Local-energy lower bounds in the M = 0⁺ sector of charges −1, −1, +2 with masses 4, 1, 6 in a plane

Particles 1, 2 and 3 have charges −1, −1, +2 and masses 4, 1, 6, and move in a continuous plane, with 1/r potentials. With ħ = 1,
H = p₁²/8 + p₂²/2 + p₃²/12 − 2/r₁ − 2/r₂ + 1/r₁₂,
where r₁ and r₂ are measured from particle 3 and p₃ = −p₁ − p₂.
The M = 0⁺ sector has angular momentum 0 and even parity under reflection. Its continuum starts at E∞ = −19.2, the 1s energy of the pair (1, 3), whose reduced mass is 2.4. Bound the bottom E₁ of its spectrum from below without knowing any higher level, with gaps relative to the binding energy B = E∞ − E₁.

Bounds and the final range are rounded outwards (lower ends down, upper ends up). Gaps come from the printed numbers.

Barta's inequality. Take φ = exp(−S), which needn't be normalizable. Writing ψ = φf gives ⟨H⟩ = ∫ |φ|² Σᵢ|∇ᵢf|²/(2mᵢ) + ⟨Hφ/φ⟩, so E₁ is at least the infimum of the local energy Hφ/φ = V + Σᵢ(ΔᵢS − |∇ᵢS|²)/(2mᵢ). The poles of the potential V cancel if S's slope in each distance is exactly that pair's reduced mass times its attraction, divided by ½ (in a plane), here 2.4 × 2/0.5, (6/7) × 2/0.5 and −0.8 × 1/0.5. That gives S₀ = 9.6r₁ + (24/7)r₂ − 1.6r₁₂ and, with θᵢ the angle at particle i,
Hφ/φ = −968/35 + 3.84 cos θ₁ + (192/35) cos θ₂ − (192/35) cos θ₃.
This is least on a straight line, since a stationary triangle would need all three cosines' coefficients to share a strict sign. With particle 1, 2 or 3 in the middle it is −5512/175, −6088/175 or −2248/175, so E₁ ≥ −6088/175. Dropping the repulsion and p₃² gives −40, which is worse. From above, 140 Hylleraas terms give E₁ ≤ −21.334, which sets the scale B ≈ 2.134.

Cubic corrections. Take S = S₀ + P/(ℓ² + r₁² + r₂²) with ℓ = 0.4, where the cubic P leaves those slopes unchanged wherever two particles meet. Hφ/φ is concave in P, so the best P solves a convex problem. Its terms were dropped one at a time, always the one least missed on a sample of triangles. The table admits them in the reverse order, and gives the best bound so far:
term added | E₁ ≥ | gap/B
r₁₂² | −6088/175 | 6.3
r₁³ | −6088/175 | 6.3
r₂³ | −30.09 | 4.1
r₂(r₁² − r₁₂²) | −27 | 2.7
r₁(r₂² − r₁₂²) | −26.59 | 2.5
r₁₂³ | −26.25 | 2.3
[r₁r₂(r₁ + r₂ − r₁₂) + r₁₂(r₁² + r₂²)/2] | −25.46 | 1.9
r₁² | −25.35 | 1.9
r₁₂(r₁² − r₂²) | −25.34 | 1.9
r₂² | −25.32 | 1.9
With all the terms, ℓ = 0.03 gives −29.42, ℓ = 0.09 gives −27.47, ℓ = 0.2 gives −26.05 and ℓ = 1 gives −26.18.

Certificates. Clearing denominators turns Hφ/φ − E into a polynomial of degree 11, and its Bernstein coefficients are checked to be nonnegative on boxes of size and shape that cover all triangles, however large. With P's coefficients rounded, which can cost a little,
P = 0.68r₁₂² − 2.5r₁³ − 2.8r₂³ proves E₁ ≥ −30.23;
P = 0.63r₁₂² − 2.1r₁³ − 1.1r₂³ − r₂(r₁² − r₁₂²) proves E₁ ≥ −27.14;
P = 0.156r₁² + 0.686r₁₂² − 3.46r₁³ − 2.11r₂³ − 1.16r₁₂³ − 1.34r₁(r₂² − r₁₂²) − 1.76r₂(r₁² − r₁₂²) + 1.86[r₁r₂(r₁ + r₂ − r₁₂) + r₁₂(r₁² + r₂²)/2] proves E₁ ≥ −25.37. On a few triangles, the local energy of S₀ compares as follows with that for the last P, whose three parts use the unrounded slopes:
r₁, r₂, r₁₂ | Hφ/φ for S₀ | S's three slopes | V | terms linear in S | quadratic term | Hφ/φ
0.1, 0.2, 0.3 | −12.8 | 9.41, 2.80, 0.301 | −26.7 | 24.8 | −20.2 | −22.1
0.1, 0.5, 0.4 | −31.5 | 9.56, 1.14, 0.667 | −21.50 | 21.37 | −21.03 | −21.16
0.1, 0.5, 0.6 | −12.8 | 9.62, 1.23, 0.629 | −22.3 | 19.7 | −20.7 | −23.3
0.2, 0.1, 0.1 | −34.8 | 8.22, 3.29, −0.645 | −20.0 | 24.4 | −25.9 | −21.5
0.2, 1, 1 | −22.4 | 9.61, 0.862, 0.519 | −11.0 | 10.1 | −20.6 | −21.5
0.3, 0.4, 0.5 | −21.0 | 7.97, 2.01, 0.671 | −9.7 | 4.8 | −17.7 | −22.6
0.5, 0.2, 0.4 | −29.4 | 6.05, 3.60, 0.385 | −11.5 | 12.9 | −17.7 | −16.3
0.6, 0.8, 1 | −21.0 | 7.54, 1.96, 0.429 | −4.8 | 1.4 | −15.3 | −18.7

What holds the cubic bound down at ℓ = 0.4. The dual optimum (uncertified) is a distribution over the triangles where Hφ/φ is least. Each row merges nearby triangles and shows the heaviest:
weight | r₁, r₂, r₁₂
43% | 0.157, 0.318, 0.421
21% | ≈ 0, 0.247, 0.247 (flat)
14% | infinitely large, as 1.00 : 1.00 : ≈ 0 (flat)
12% | 0.0844, 0.0844, ≈ 0 (flat)
7% | 0.148, ≈ 0, 0.148 (flat)
2% | infinitely large, as 1.00 : ≈ 0 : 1.00 (flat)
1% | all others

Higher degrees. Take S = S₀ + P/(ℓ² + r₁² + r₂²)ⁿ, with P of degree 2n + 1 and ℓ from a coarse scan:
n | coefficients | ℓ | E₁ ≥ | gap/B | seconds
1 | 10 | 0.4 | −25.32 | 1.9 | 0.8
2 | 40 | 0.2 | −21.867 | 0.25 | 5
3 | 98 | 0.1 | −21.493 | 0.075 | 50
So −21.493 ≤ E₁ ≤ −21.334. The binding energy lies between 2.134 and 2.293.